Three proposed lower bounds for masses 3/2, 1 and ∞ and charges −1, −3/4 and 3/2

In the 3D continuum (ħ = 1), three particles with masses 3/2, 1 and ∞ and charges −1, −3/4 and 3/2 have
H = p₁²/3 + p₂²/2 + 3/(4r₁₂) − 3/(2r₁₃) − 9/(8r₂₃).
E is the bottom of the spectrum, with particle 3 fixed.
Test these claims.
(a) The state exp(−9r₁₃/4 − 9r₂₃/8) minimizes the rest of H, and any change to it costs energy, so adding its repulsion gives E ≥ −297/128 + (3/4)·11/12.
(b) In exp(−9r₁₃/4 − 9r₂₃/8), H has a mean of −1.63281 and a variance of 0.3521. Free particles have energy 0, so by Temple's inequality E ≥ −1.63281 − 0.3521/1.63281.
(c) Particle 1 has at least −27/16, and screens particle 2's attraction from 9/8 to 3/8, so E ≥ −27/16 − 1·(3/8)²/2.

Final and intermediate bounds are rounded outwards (lower ones down, upper ones up) unless marked otherwise, with their coefficients rounded in the safe direction and a claim's variance up. The gap comes from the printed bounds.

1. A trial state. Any state's mean energy bounds E from above. Put r₁₂ = x + y, r₁₃ = x + z, r₂₃ = y + z, with volume r₁₂r₁₃r₂₃ dx dy dz. For the weight exp(−αx − βy − γz), let Π = αβγ. In units of 1/Π³, the overlap (the integral of 1) is 2(α + β + γ)(αβ + αγ + βγ) − 4Π, and the integral of 1/r₁₂ is 2α²β² + (α + β + γ)Π. By parts, ψ = e^(−F) has ⟨p²⟩ = ⟨∇²F⟩/2. Take ψ = exp(r₁₂/2 − 13r₁₃/2 − 2r₂₃).
ψ² has (α, β, γ) = (12, 3, 17), Π = 612 and overlap 2·32·291 − 4·612 = 16176. 1/r₁₂ gives 2·36² + 19584 = 22176, 1/r₁₃ gives 2·204² + 19584 = 102816 and 1/r₂₃ gives 2·51² + 19584 = 24786.
Then p₁² gives −(1/2)·22176 + (13/2)·102816 = 657216 and p₂² gives −(1/2)·22176 + 2·24786 = 38484. The kinetic energy is (1/3)·657216 + (1/2)·38484 = 238314 and the net attraction is −(3/4)·22176 + (3/2)·102816 + (9/8)·24786 = 661905/4.
Multiplying the exponents by λ gives ⟨H⟩ ≤ 14.733λ² − 10.229λ. At λ ≈ 0.3471, E ≤ −10.229²/(4·14.733) ≤ −1.775.

2. A bound that holds. Without 3/(4r₁₂) the ground state is exp(−9r₁₃/4 − 9r₂₃/8), at −27/16 − 81/128 = −297/128, and the next level is 243/512 higher. The bare ground state has ⟨r₁₂⟩ = 3/(9/2) + 3/(9/4) − (3·(9/4)² + 7·(9/4)·(9/8) + 3·(9/8)²)/(2·(27/8)³) = 370/243, so by Cauchy–Schwarz 3/(4r₁₂) is at least (3/4)/(370/243) times its projector. That lifts this one state and leaves the next level where it is.
E ≥ −297/128 + min((3/4)/(370/243), 243/512) = −945/512 ≥ −1.846.

3. The claims.
(a) comes to −1.633 (rounded down), and is false: the trial state lies at least 0.142 below it. A small change costs only at second order, and lowers the repulsion at first order. First-order perturbation theory is an upper bound.
(b) comes to −1.848 (rounded up). That's true, as E ≥ −1.846, but the argument fails. Temple needs the rest of the spectrum to lie above 0, but a continuum already starts at −27/16.
(c) comes to −1.758 (rounded down), and is false: the trial state lies at least 0.017 below it. By Newton's theorem 3/(4r₂₃) is the most that a spherical cloud can repel, so this is an upper bound.

Result: −1.846 ≤ E ≤ −1.775. The gap is 4.0% of the trial state's total binding, 1.775.